A waveguide of width 4 with two bulges

x | 0 | 6 | 10 | 16 | 22 | 24 | 25
ceiling | 4 | 5 | 4 | 2 | 1 | 2 | 1
floor | 0 | −1 | 0 | −1 | −3 | −3 | −3

Two hard walls run straight between these heights, and level beyond them. Bound the eigenvalues λₙ of −∇² below the continuum.

Bounds are rounded outwards (lower ones down, upper ones up), and all levels with the potential V are rounded down. Gaps and percentages come from the printed numbers, and those over 300% keep two significant digits.

The continuum's edge is π²/16 = 0.6168503. A cross-section of width w costs at least V = π²/w², so the lowest level of −f″ + Vf is a lower bound. Trial states f(x) times the local transverse ground state instead see W = V + (π²(a² + ab + b²)/3 + (a − b)²/4)/w², where a and b are the floor's and ceiling's slopes. So every level of −f″ + Wf is an upper bound (Born–Huang).

x | w | a, b | Ww²
0 to 6 | 4 to 6 | −1/6, 1/6 | 109π²/108 + 1/36 = 9.989
6 to 10 | 6 to 4 | 1/4, −1/4 | 49π²/48 + 1/16 = 10.14
10 to 16 | 4 to 3 | −1/6, −1/3 | 115π²/108 + 1/144 = 10.52
16 to 22 | 3 to 4 | −1/3, −1/6 | 115π²/108 + 1/144 = 10.52
22 to 24 | 4 to 5 | 0, 1/2 | 13π²/12 + 1/16 = 10.75
24 to 25 | 5 to 4 | 0, −1 | 4π²/3 + 1/4 = 13.41

At the energy edge − κ², the solution that decays on the left starts with f′/f = κ. By Sturm, a level lies lower exactly if f has a node or ends with f′/f < −κ. In unit steps, integrate with each step's least V at κ = 0.48, and with its largest W at κ = 0.4. The integration carries unrounded values.

to x | w there | least V | f′/f | largest W | f′/f
1 | 13/3 | 0.526 | 0.420 | 0.624 | 0.405
2 | 14/3 | 0.453 | 0.344 | 0.532 | 0.343
3 | 5 | 0.395 | 0.262 | 0.459 | 0.257
4 | 16/3 | 0.347 | 0.176 | 0.400 | 0.157
5 | 17/3 | 0.307 | 0.080 | 0.351 | 0.041
6 | 6 | 0.274 | −0.034 | 0.311 | −0.108
7 | 11/2 | 0.274 | −0.156 | 0.335 | −0.264
8 | 5 | 0.326 | −0.259 | 0.406 | −0.433
9 | 9/2 | 0.395 | −0.337 | 0.501 | −0.680
10 | 4 | 0.487 | −0.356 | 0.634 | −1.437
11 | 23/6 | 0.617 | −0.212 | 0.716 | node
12 | 11/3 | 0.672 | 0.060 | 0.782 | –
13 | 7/2 | 0.734 | 0.353 | 0.858 | –
14 | 10/3 | 0.806 | 0.551 | 0.946 | –
15 | 19/6 | 0.888 | 0.667 | 1.049 | –
16 | 3 | 0.984 | 0.749 | 1.168 | –
17 | 19/6 | 0.984 | 0.768 | 1.168 | –
18 | 10/3 | 0.888 | 0.722 | 1.049 | –
19 | 7/2 | 0.806 | 0.667 | 0.946 | –
20 | 11/3 | 0.734 | 0.612 | 0.858 | –
21 | 23/6 | 0.672 | 0.560 | 0.782 | –
22 | 4 | 0.617 | 0.509 | 0.716 | –
23 | 9/2 | 0.487 | 0.406 | 0.672 | –
24 | 5 | 0.395 | 0.295 | 0.531 | –
25 | 4 | 0.395 | 0.234 | 0.838 | –

The first ends above −0.48 with no node, so no level is below 0.3864. The second has a node, so λ₁ ≤ 0.4569. These and finer steps give these levels, where with V only the first is a bound:

step | levels with V | with W
1 | 0.3899, 0.5723, 0.5862 | 0.4510
1/4 | 0.4075, 0.5964, 0.6049 | 0.4277
1/32 | 0.4131, 0.6032, 0.60973 | 0.4217, 0.61551

Cutting off a lead 1.5 widths down with a Robin wall of coefficient κ leaves a tail that costs at least its threshold minus κ². So λₙ is at least the smaller of that and the cut region's n-th level, which finite elements bound by Lehmann–Goerisch. The same functions, with tails that decay at the rate κ, give upper bounds. Binding is the edge minus the upper bound.

n | κ | lower | upper | binding/edge | gap/binding
1 | 0.4441 | 0.419540 | 0.419541 | 32.0% | 0.00051%
2 | 0.04808 | 0.6145357 | 0.6145370 | 0.38% | 0.056%
3 | 0.03143 | 0.6158513 | 0.6158607 | 0.16% | 0.95%

Neumann cuts at x = 0 and 25 leave level 4 at or above 0.8305, so exactly three levels lie below the edge. Of the binding energies of the first three, in steps of 1/32, V gives 103%, 590% and 720%, and W gives 99%, 58% and nothing.